Thermal correlation of the spin-½ Heisenberg antiferromagnet on the comb at T = 4

The infinite comb has sites A and B in each cell (x). With a bare letter meaning cell 0, the bonds of type 1 are the translates of A–A(1); those of type 2 are the translates of A–B. Each site has Pauli matrices σ = (X, Y, Z), and H is the sum of σᵢ·σⱼ over bonds of type 1 and (1/2) σᵢ·σⱼ over bonds of type 2. Bound ⟨Z₁Z₂⟩, where spin 1 is on A and spin 2 is on A(1), in any equilibrium state at temperature T = 4 that has all of H's symmetries.

Bounds are rounded outwards (lower ones down, upper ones up), unless marked "about". Gaps come from the printed numbers.

In equilibrium no local operator a can lower the free energy, which gives the energy–entropy balance ⟨a†[H,a]⟩/T ≥ ⟨a†a⟩ ln(⟨a†a⟩/⟨aa†⟩). The right side is convex, and so at least its tangent (1 + t)⟨a†a⟩ − c⟨aa†⟩ whenever c ≥ eᵗ.

Number the nearby sites 3 = A(−1), 4 = B, 5 = A(2), 6 = B(1). Then [H, Z₁] = −2iY₁X₂ − 2iY₁X₃ + 2iX₁Y₂ + 2iX₁Y₃ − iY₁X₄ + iX₁Y₄, and so on. Symmetry, with complex conjugation, reduces the averages needed below to m₁ = ⟨Z₁Z₂⟩, m₂ = ⟨Z₁Z₄⟩, m₃ = ⟨Z₂Z₃⟩ and m₄ = ⟨Z₂Z₄⟩. Each inequality is scaled to whole numbers.

For a lower bound:
a = X₂ − X₁ − iY₁Z₂ + iZ₁Y₂ has ⟨a†a⟩ = 4 − 12m₁, ⟨aa†⟩ = 4 + 4m₁ and ⟨a†[H,a]⟩ = 16 − 72m₁ − 12m₂ + 24m₃ + 12m₄, and with t = 2, c = 15/2 gives 22 + 48m₁ − 3m₂ + 6m₃ + 3m₄ ≥ 0.
The positive operator (1 − X₂X₄)(1 − Y₂Y₄) gives 1 − 3m₄ ≥ 0.
The positive operator (1 − X₂X₃)(1 − Y₂Y₃) gives 1 − 3m₃ ≥ 0.
Added with weights 1, 1, 2, these make 25 + 48m₁ − 3m₂ ≥ 0. As no m exceeds 1 in size, m₁ ≥ −7/12, about −0.583.

For an upper bound:
a = X₁X₂ + Y₁Y₂ + Z₁Z₂ has ⟨a†a⟩ = 3 − 6m₁, ⟨aa†⟩ = 3 − 6m₁ and ⟨a†[H,a]⟩ = −24m₁ − 12m₂ + 24m₃ + 12m₄, and with t = 0, c = 1 gives −2m₁ − m₂ + 2m₃ + m₄ ≥ 0.
a = X₂ − X₁ + iY₁Z₂ − iZ₁Y₂ has ⟨a†a⟩ = 4 + 4m₁, ⟨aa†⟩ = 4 − 12m₁ and ⟨a†[H,a]⟩ = −16 − 40m₁ − 12m₂ − 8m₃ − 4m₄, and with t = 0, c = 1 gives −4 − 26m₁ − 3m₂ − 2m₃ − m₄ ≥ 0.
Added with weights 1, 1, these make −4 − 28m₁ − 4m₂ ≥ 0. As no m exceeds 1 in size, m₁ ≤ 0.

Imposing this for every a on k connected sites, at 12 equally spaced t up to ±1.375, with stationarity and positive density matrices on k + 1 sites, is a semidefinite program. Gaps are relative to the size of a 14-site cluster's uncertified −0.27.
k | shapes of k sites | unknown averages | m₁ ≥ | m₁ ≤ | gap | time
1 | 2 | 2 | −1.000 | 0.254 | 464% | 0.2 s
2 | 2 | 4 | −0.528 | −0.130 | 147% | 0.1 s
3 | 2 | 22 | −0.409 | −0.168 | 89% | 0.5 s

At k = 3, the range is [−0.666, 0.334] without the balance inequalities, [−0.663, −0.160] with only the negative t, [−0.409, −0.127] with only the positive t, and [−0.445, −0.164] with four t up to ±1.125. Leaving out stationarity changes neither end by as much as 0.001. At other temperatures, with the t spaced to suit, it is [−0.074, −0.059] at T = 16, [−0.172, −0.108] at T = 8, [−0.644, −0.193] at T = 2 and [−0.662, −0.174] at T = 1.